Two qubits with ZZ coupling, and two modes with transverse and bond coupling

With Pauli matrices X, Y, Z and untruncated oscillators a and b, in units of a's quantum,
H = Z₁ + Z₂ + Z₁Z₂ + a†a + 1.5b†b + 0.6X₂(a + a†) + 0.5Z₁Z₂(b + b†).
Bound the ground energy E from below, by sums of squares and by constraints on the ground state's moments.

Bounds are rounded outwards (lower ones down, upper ones up). Gaps and percentages come from the printed numbers, unless stated otherwise.

H is real and commutes with Z₁ and Z₂(−1)^(a†a). A Ritz state with up to 8 quanta gives E ≤ −1.4646337, which is S ≈ 0.465 below the uncoupled level at −1.000. Dropping the squares A†A with A = 0.6X₂ + a and 1.5A†A with A = (1/3)Z₁Z₂ + b leaves −79/150 + Z₁ + Z₂ + Z₁Z₂, so E ≥ −1.5267, a gap of 0.13 S.

Any other squares A†A may be dropped too, if what remains acts on the qubits alone. Letting A combine a, a†, b, b† and qubit operators of the same symmetry gives no real gain. Further terms in A, the best pair first, with the runners-up in brackets:
iZ₁Y₂b and iZ₁Y₂b†: −1.4707, 90% closed (in their place, the pair with iZ₁Y₂a would reach about −1.4707 and that with iY₂b −1.4792).

Pruned and rounded, such a certificate is H = R + Σ Qᵢⱼvᵢ†vⱼ, with Q positive semidefinite and given by its lower triangle:
v = (X₂, a, a†, iZ₁Y₂b, iZ₁Y₂b†),
Q = [0.437; 0.559, 0.985; 0.041, 0, 0.015; −0.418, 0, −0.144, 1.478; −0.082, −0.144, 0, 0, 0.022].
Expanding reproduces H's terms with oscillators, here up to adjoints:
X₂a: 0.559 + 0.041 = 0.6
Z₁Z₂b: 0.418 + 0.082 = 0.5
a†a: 0.985 + 0.015 = 1
b†b: 1.478 + 0.022 = 1.5
iZ₁Y₂ab: 0.144 − 0.144 = 0
What remains is R = −0.474 + Z₁ + Z₂ + Z₁Z₂, whose lowest eigenvalue gives E ≥ −1.474. This short version closes 85% of the first gap.

Allowing every A that is linear in the oscillators is the same as minimizing ⟨H⟩ over moments of degree 2 with all ⟨A†A⟩ ≥ 0, and gives −1.4707. An eigenstate also has ⟨[H, O]⟩ = 0, which that optimum violates. Of the most violated cases, these four gain most, with shares from unrounded bounds:
[H, Z₁X₂a] = −0.6Z₁ + 2iY₂a − Z₁X₂a + 2iZ₁Y₂a + i(Y₂ab + Y₂b†a) has the mean −0.029. Imposed alone, it closes 8.8% of what is left.
[H, X₂a] = −0.6 − X₂a + 2iY₂a + 2iZ₁Y₂a + i(Z₁Y₂ab + Z₁Y₂b†a) has the mean 0.029. Imposed alone, it closes 8.8% of what is left.
[H, Z₁Z₂b] = −0.5 − 1.5Z₁Z₂b − 1.2i(Z₁Y₂ab + Z₁Y₂a†b) has the mean 0.019. Imposed alone, it closes 2.1% of what is left.
[H, Z₂b] = −0.5Z₁ − 1.5Z₂b − 1.2i(Y₂ab + Y₂a†b) has the mean −0.019. Imposed alone, it closes 2.1% of what is left.
A ground state has ⟨O†[H, O]⟩ ≥ 0 as well, since O cannot lower its energy. The cases that limit the fourth moments are
O = a²: ⟨1.2X₂a†²a + 2a†²a²⟩ ≤ 0.
O = ab: ⟨0.6X₂a†b†b + 0.5Z₁Z₂a†b†a + 2.5a†b†ab⟩ ≤ 0.
O = b²: ⟨Z₁Z₂b†²b + 3b†²b²⟩ ≤ 0.

In the table O runs over the products whose commutator fits the degree, and ⟨Oᵢ†[H, Oⱼ]⟩ is a positive matrix.
constraints | moments | lower bound | gap/S | time
degree 2: squares | 35 | −1.4707 | 0.013 | 20 ms
and [H, O] | 35 | −1.4698 | 0.011 | 20 ms
and O†[H, O] | 35 | −1.4698 | 0.011 | 50 ms
degree 4: squares alone | 151 | −1.4707 | 0.013 | 0.1 s
and O†[H, O] for O = a², ab, b² | 151 | −1.46481 | 3.8e-4 | 60 ms
and [H, O] | 151 | −1.46474 | 2.3e-4 | 80 ms
and O†[H, O] | 151 | −1.4646398* | 1.3e-5 | 0.2 s
*Proved, but the solver was too inaccurate to tell whether these constraints give more.
Squares of degree 4 alone gain nothing, as their quartic terms cannot cancel. The solver's residuals are bounded with the ground state's ‖aᵏψ‖ ≤ 0.6ᵏ and ‖bᵏψ‖ ≤ (1/3)ᵏ, which follow from taking those powers for O. Maximizing ⟨H⟩ under the last row's constraints gives E ≤ −1.464611 with no trial state.

With ⟨H⟩ held below the Ritz bound, the sixth row encloses these moments of the equal mixture of ground states:
moment | first row's optimum (uncertified) | proved
⟨Z₁⟩ | −1.000 | [−1.0000, −0.9991]
⟨Z₂⟩ | within 1e-4 of 0 | [−0.57, 0.57]
⟨Z₁Z₂⟩ | within 1e-4 of 0 | [−0.57, 0.57]
⟨X₂a⟩ | −0.534 | [−0.526, −0.523]
⟨Z₁Z₂b⟩ | −0.231 | [−0.219, −0.217]
⟨a²⟩ | 0.320 | [0.314, 0.316]
⟨a†a⟩ | 0.306 | [0.299, 0.302]
⟨b†b⟩ | 0.063 | [0.054, 0.056]